Two coupled potential curves

(a) A particle on the line with two internal states has H = −d²/dx² + [[V₁, C], [C, V₂]] (ħ²/2m = 1), with V₁ = x² + 2x, V₂ = 4x² − x + 2 and C = 5. Enclose its lowest energy E₀.
(b) As in (a), with V₂ = 4x² − 4x + 2.

Bounds are rounded outwards (lower ones down, upper ones up). Gaps and percentages come from the rounded numbers as printed.

(a) Each channel obeys −d²/dx² ≥ W′ − W² with a W of its own. So with Uᵢ = Vᵢ + Wᵢ′ − Wᵢ², H ≥ E if U₁ > E and (U₁ − E)(U₂ − E) ≥ C² everywhere.

The uncoupled oscillators' W₁ = x + 1 and W₂ = 2x − 1/4 give the constants 0 and 63/16, so E₀ ≥ 63/32 − √((63/32)² + 25) > −3.405.

Take W₁ = 9x/10 + 2/5 and W₂ = 11x/6 + 1/3, and E = −3. Then
  U₁ − E = 19x²/100 + 32x/25 + 187/50 = (19/100)(x + 64/19)² + 301/190
  U₂ − E = 23x²/36 − 20x/9 + 121/18
  (U₁ − E)(U₂ − E) − C² = 437x⁴/3600 + 89x³/225 + 37x²/45 + 22x/75 + 127/900 = (437/3600)x²(x + 712/437)² + (484/3175)(x + 127/132)² + 57865x²/166497
so E₀ ≥ −3.

Upper bound. Put exp(−a(x − bᵢ)²/2) in channel i, with overlap exp(−a(b₁ − b₂)²/4). For a = 5/4, b₁ = −1/2 and b₂ = −1/4, the channels' energies are 5/8 + 2/5 − 3/4 = 11/40 and 5/8 + 8/5 + 5/2 = 189/40, and their coupling is 5e^(−5/256). So E₀ ≤ 5/2 − √((89/40)² + 25e^(−5/128)) < −2.884.

So −3.000 ≤ E₀ ≤ −2.884, a gap of 9.2% of the height above the lower adiabatic curve's minimum (1.26). Numerically (uncertified) E₀ ≈ −2.9228. On the same scale the lower bounds −3.405 and −3.000 miss it by 38% and 6.1%, and the upper by 3.1%.

(b) The uncoupled oscillators' W₁ = x + 1 and W₂ = 2x − 1 give the constants 0 and 3, so E₀ ≥ 3/2 − √((3/2)² + 25) = 3/2 − √109/2 > −3.73.

Take W₁ = W₂ = 3x/4 − 1/4, and E = −7/2. Then
  U₁ − E = 7x²/16 + 19x/8 + 67/16 = (7/16)(x + 19/7)² + 27/28
  U₂ − E = 55x²/16 − 29x/8 + 99/16
  (U₁ − E)(U₂ − E) − C² = 385x⁴/256 + 421x³/64 + 1087x²/128 − 31x/64 + 233/256 = (385/256)x²(x + 842/385)² + 57853x²/49280 + (1/8)(x − 31/16)² + 903/2048
so E₀ ≥ −7/2 = −3.5.

For a = 4/3, b₁ = −1/3 and b₂ = 0, the channels' energies are 2/3 + 3/8 − 5/9 = 35/72 and 2/3 + 3/2 + 2 = 25/6, and their coupling is 5e^(−1/27). So E₀ ≤ 335/144 − √((265/144)² + 25e^(−2/27)) < −2.83.

So −3.50 ≤ E₀ ≤ −2.83, a gap of 54% of the height above the lower adiabatic curve's minimum (1.23). Numerically (uncertified) E₀ ≈ −2.898. On the same scale the lower bounds −3.73 and −3.50 miss it by 68% and 49%, and the upper by 5.5%.